Sums of squares for a spin-½ chain with XIZ, ZIX, XXZ, ZXX and ZZ terms

Each site n ∈ ℤ has a spin ½, with Pauli matrices Xₙ, Yₙ, Zₙ, and

H = Σₙ [−XₙZₙ₊₂ − ZₙXₙ₊₂ + 0.75 (XₙXₙ₊₁Zₙ₊₂ + ZₙXₙ₊₁Xₙ₊₂) + 0.25 ZₙZₙ₊₁].

Bound the ground-state energy per site, e, by writing H as a constant plus squares.

Bounds are rounded outwards (lower ones down, upper ones up), but values after ≈ are rounded to the nearest. Gaps come from the printed numbers.

Term by term, e ≥ −3.75. Anticommuting terms do better, with a term shared among its translates where that helps: (−X₁Z₃ + 0.25Z₁Z₂ + 0.75X₂X₃Z₄)² = 1.625 and (0.375Z₁X₂X₃ + 0.375Z₂X₃X₄ − Z₃X₅)² = 1.28125, so e ≥ −√1.625 − √1.28125 ≥ −2.407.

A square A†A has a nonnegative mean, and a Pauli string's lies in [−1, 1]. Write ≃ for equality once summed over translates.
A = 3 − 2Z₁X₃ − 2Z₃X₅ + Z₁X₂X₃ has A†A = 18 − 4X₂ − 12Z₁X₃ − 12Z₃X₅ + 6Z₁X₂X₃ ≃ 18 − 4X₁ − 24Z₁X₃ + 6Z₁X₂X₃.
B = 6 − 4Z₃X₅ + 3Z₁X₂X₃ + 3Z₂X₃X₄ has B†B = 70 − 48Z₃X₅ + 36Z₁X₂X₃ + 36Z₂X₃X₄ ≃ 70 − 48Z₁X₃ + 72Z₁X₂X₃.
C = 5 + X₃ + Z₂Z₃ − 3X₁Z₃ − X₃Z₅ + 3X₃X₄Z₅ has C†C = 46 + 10X₃ − 6X₄ − 2Z₅ − 6X₁Z₂ + 10Z₂Z₃ + 6X₄Z₅ − 30X₁Z₃ − 10X₃Z₅ + 30X₃X₄Z₅ ≃ 46 + 4X₁ − 2Z₁ + 10Z₁Z₂ − 40X₁Z₃ + 30X₁X₂Z₃.
The summand of H is then ≃ (1/40) A†A + (1/120) B†B + (1/40) C†C − 131/60 + (1/20) Z₁, so e ≥ −131/60 − 1/20 = −67/30 ≈ −2.2333.

A better choice:
D = 7 + Z₃ − Z₁X₃ − 4Z₃X₅ + 3Z₁X₂X₃ + 3Z₂X₃X₄ has D†D = 85 − 6X₂ + 14Z₃ − 8X₅ − 14Z₁X₃ − 56Z₃X₅ + 42Z₁X₂X₃ + 42Z₂X₃X₄ − 6Z₁Z₂X₄ ≃ 85 − 14X₁ + 14Z₁ − 70Z₁X₃ + 84Z₁X₂X₃ − 6Z₁Z₂X₄.
E = 10 + 3X₃ + 2Z₂Z₃ − 5X₁Z₃ − 3X₃Z₅ + 3X₁X₂Z₃ + 3X₃X₄Z₅ has E†E = 165 − 30X₂ + 60X₃ − 18X₄ − 18Z₅ − 20X₁Z₂ + 40Z₂Z₃ + 18X₄Z₅ − 100X₁Z₃ − 60X₃Z₅ + 60X₁X₂Z₃ + 60X₃X₄Z₅ ≃ 165 + 12X₁ − 18Z₁ − 2X₁Z₂ + 40Z₁Z₂ − 160X₁Z₃ + 120X₁X₂Z₃.
F = 8 + 3X₃ + Z₃ − 6Z₁X₃ − 5Z₃X₅ − 3Z₂X₃X₄ has F†F = 144 − 36Z₁ + 48X₃ + 16Z₃ − 10X₅ − 96Z₁X₃ − 18Z₂X₄ − 80Z₃X₅ − 48Z₂X₃X₄ + 36Z₁Z₂X₄ ≃ 144 + 38X₁ − 20Z₁ − 194Z₁X₃ − 48Z₁X₂X₃ + 36Z₁Z₂X₄.
The summand of H is then ≃ 0.0098 D†D + 0.00625 E†E + 0.0016 F†F − 2.09465 + 0.0014 X₁ + 0.0073 Z₁ + 0.0125 X₁Z₂ − 0.0036 Z₁X₃ + 0.0036 Z₁X₂X₃ + 0.0012 Z₁Z₂X₄, so e ≥ −2.12425, after subtracting the sizes of the leftover strings.

Matrix-product states of bond dimension χ give e ≤ −1.624 (χ = 2), −1.796 (χ = 4) and −1.802 (χ = 8 to 32). From its unrounded means, the best has ⟨D†D⟩ = 9.6, ⟨E†E⟩ = 26.2 and ⟨F†F⟩ = 24. With their weights these contribute 0.094 + 0.164 + 0.038 = 0.296 to its excess of about 0.322 over −2.12425, and the leftover strings the rest. The best product state found has −1.449, which puts the correlation energy at about 0.353. Gaps to −1.802 below are fractions of that.

A semidefinite program finds the best squares built from all strings, of limited length, in a window of sites, with leftover terms of H bounded by their size:

most factors | most sites spanned | window | strings | e ≥ | gap | time
1 | 1 | 4 | 13 | −3.631 | 518% | 0.02 s
1 | 1 | 12 | 37 | −3.631 | 518% | 0.03 s
2 | 2 | 4 | 40 | −2.404 | 171% | 0.04 s
2 | 2 | 10 | 112 | −2.361 | 158% | 0.5 s
2 | 3 | 6 | 100 | −1.925 | 35% | 0.3 s
3 | 3 | 4 | 112 | −2.404 | 171% | 0.2 s
3 | 3 | 6 | 208 | −1.886 | 24% | 3 s
2 | 3 | 10 | 184 | −1.878 | 22% | 2 s

So −1.878 ≤ e ≤ −1.802. The lower bound comes from the row (2, 3, 10), by a separate certificate that is not printed. The row (2, 3, 6) falls from −1.925 to −2.001 when the squares may not use Xₙ anywhere, −1.975 without Zₙ, −1.942 without XₙZₙ₊₁, −1.942 without ZₙXₙ₊₁, −1.942 without XₙXₙ₊₁, −1.938 without Yₙ, −1.934 without YₙXₙ₊₂ and −1.934 without XₙYₙ₊₂. Other strings, which it uses no more than these, were not tested.

uncertified mean | best row's optimum | trial state
XₙZₙ₊₂ | 0.604 | 0.596
ZₙXₙ₊₂ | 0.604 | 0.596
XₙXₙ₊₁Zₙ₊₂ | −0.459 | −0.446
ZₙXₙ₊₁Xₙ₊₂ | −0.459 | −0.446
ZₙZₙ₊₁ | 0.083 | 0.234
Xₙ | −0.457 | −0.613
Zₙ | −0.334 | −0.486
XₙZₙ₊₁ | 0.162 | 0.321
ZₙZₙ₊₁Xₙ₊₃ | −0.337 | −0.342